How much do the electrons of Cf²⁴⁺ repel?

The californium ion Cf²⁴⁺ has 74 electrons and a fixed nucleus, with H = Σᵢ(−½∇ᵢ² − 98/rᵢ) + W (continuum, nonrelativistic, atomic units), where W sums 1/rᵢⱼ over 2701 pairs. Bound ⟨W⟩ and ⟨Σ1/rᵢ⟩ in an exact ground state, of energy E.

Bounds are rounded outwards (lower ones down, upper ones up). The gap and percentages come from the printed numbers.

The Hartree–Fock determinant [Xe] 4f¹⁴ 5d⁶ ⁵D gives E ≤ −29607. So for any number t, a lower bound L on H + tW gives, in the ground state, t⟨W⟩ ≥ L − E ≥ L + 29607. Smearing the 74 electrons to Gaussians of width s lowers their repulsion, and their difference from a screening charge (charges q shaped like exp(−r²/a²)) has a positive Coulomb energy. Dropping that square gives Onsager's inequality W ≥ Σᵢu(rᵢ) − D, with u(r) = maxₛ[Σq erf(r/√(a² + s²))/r − 1/(√(2π)s)] and D = ΣΣqq′/√(π(a² + a′²)). That leaves independent electrons, whose lowest levels we add up. At t = 0, (q, a) = (3.3, 0.02), (13.2, 0.071), (32.2, 0.21), (25, 0.49) gives D ≤ 9718.88 (the unrounded sum of self-energies near 217, 979, 1970, 509 and cross terms near 666, 568, 190, 2164, 752, 1704). At a few radii, with one term for each Gaussian and the smeared electron's self-energy last, adding the terms as rounded:

r | best s | u(r) | screened charge 98 − ru
0.01 | 0.011 | 153 + 206 + 173 + 58 − 36 = 554 | 92.5
0.03 | 0.016 | 99 + 194 + 171 + 57 − 25 = 496 | 83.1
0.1 | 0.035 | 33.0 + 122.2 + 158.9 + 56.6 − 11.4 = 359.3 | 62.1
0.3 | 0.083 | 11.0 + 44.0 + 100.9 + 50.6 − 4.8 = 201.7 | 37.5
1 | 0.35 | 3.30 + 13.20 + 32.18 + 24.53 − 1.14 = 72.07 | 25.9

Lower bounds on the filled levels of −½∇² − 98/r + u are 1s² −4264.28, 2s² −773.81, 2p⁶ −752.92, 3s² −218.18, 3p⁶ −207.43, 3d¹⁰ −186.85, 4s² −74.08, 4p⁶ −68.89, 4d¹⁰ −59.04, 4f¹⁴ −45.33, 5s² −32.25, 5p⁶ −29.98, 5d⁶ −25.84, so E ≥ −20329.08 − 9718.88 ≥ −30048. That gap, 441 or 1.5% of the upper bound's size, gets divided by t, so t can't be small, while a large t distorts the atom.

The ground state's kinetic energy is |E| (virial theorem), so rescaling it gives the sharper 2|E| − t⟨W⟩ ≤ 2√(|E||L|). As |E| − √(|E||L|) grows with |E| here, 29607 may stand for |E|. The table shows both versions.

t | L | ⟨W⟩, plain | ⟨W⟩, rescaled
−1 | −41106 | ≤ 11499 | ≤ 10558
−0.95 | −40465 | ≤ 11430 | ≤ 10539
−0.7 | −37396 | ≤ 11128 | ≤ 10479
−0.5 | −35106 | ≤ 10998 | ≤ 10530
−0.3 | −32965 | ≤ 11194 | ≤ 10893
−0.2 | −31953 | ≤ 11730 | ≤ 11507
−0.1 | −30980 | ≤ 13730 | ≤ 13575
0.1 | −29159 | ≥ 4480 | ≥ 4497
0.2 | −28313 | ≥ 6470 | ≥ 6542
0.3 | −27515 | ≥ 6973 | ≥ 7101
0.5 | −26110 | ≥ 6994 | ≥ 7213
0.7 | −25001 | ≥ 6580 | ≥ 6857
1 | −23665 | ≥ 5942 | ≥ 6274

At t = −0.7, with u and D multiplied by 0.3, (q, a) = (2.8, 0.018), (11.5, 0.06), (35.2, 0.16), (24.6, 0.34) gives 0.3D ≤ 3764.85 (the unrounded sum of self-energies near 52.1, 264, 927, 213 and cross terms near 174, 207, 68.5, 802, 277, 780) and, per electron, the lower bounds 1s² −4614.29, 2s² −1049.81, 2p⁶ −1042.54, 3s² −421.64, 3p⁶ −417.40, 3d¹⁰ −409.36, 4s² −219.73, 4p⁶ −217.29, 4d¹⁰ −212.70, 4f¹⁴ −206.43, 5s² −134.14, 5p⁶ −132.75, 5d⁶ −130.19, so H + tW ≥ −33630.86 − 3764.85 ≥ −37396. Hence ⟨W⟩ ≤ 2(29607 − √(29607 × 37396))/(−0.7) ≤ 10479.

At t = 0.5, with u and D multiplied by 1.5, (q, a) = (4.4, 0.024), (16.4, 0.091), (29.9, 0.3), (16.3, 0.96) gives 1.5D ≤ 10301.19 (the unrounded sum of self-energies near 483, 1769, 1783, 166 and cross terms near 1298, 740, 126, 2647, 469, 820) and, per electron, the lower bounds 1s² −4108.68, 2s² −661.83, 2p⁶ −632.98, 3s² −146.19, 3p⁶ −132.71, 3d¹⁰ −107.05, 4s² −27.12, 4p⁶ −21.70, 4d¹⁰ −11.84, 5s² −2.06, 5p⁶ −0.59, 20 at the edge of the continuum −0.01, so H + tW ≥ −15808.74 − 10301.19 ≥ −26110. Hence ⟨W⟩ ≥ 2(29607 − √(29607 × 26110))/0.5 ≥ 7213.

So 7213 ≤ ⟨W⟩ ≤ 10479, around the determinant's 9400. The width is 35% of that value and 7.4 times the energy gap, and rescaling removed 18% of the plain interval. The virial theorem also gives 98⟨Σ1/rᵢ⟩ = ⟨W⟩ + 2|E|, so ⟨Σ1/rᵢ⟩ is between (7213 + 59214)/98 ≥ 677 and (10479 + 60096)/98 ≤ 721. The determinant has 2 × 97.4 + 2 × 23.2 + 6 × 23.2 + 2 × 9.2 + 6 × 9.2 + 10 × 9.1 + 2 × 4.2 + 6 × 4.2 + 10 × 4.0 + 14 × 3.8 + 2 × 2.1 + 6 × 2.0 + 6 × 1.9 ≈ 699, subshell by subshell. The ratio of repulsion to nuclear attraction, ⟨W⟩/(⟨W⟩ + 2|E|), lies between 0.107 and 0.151.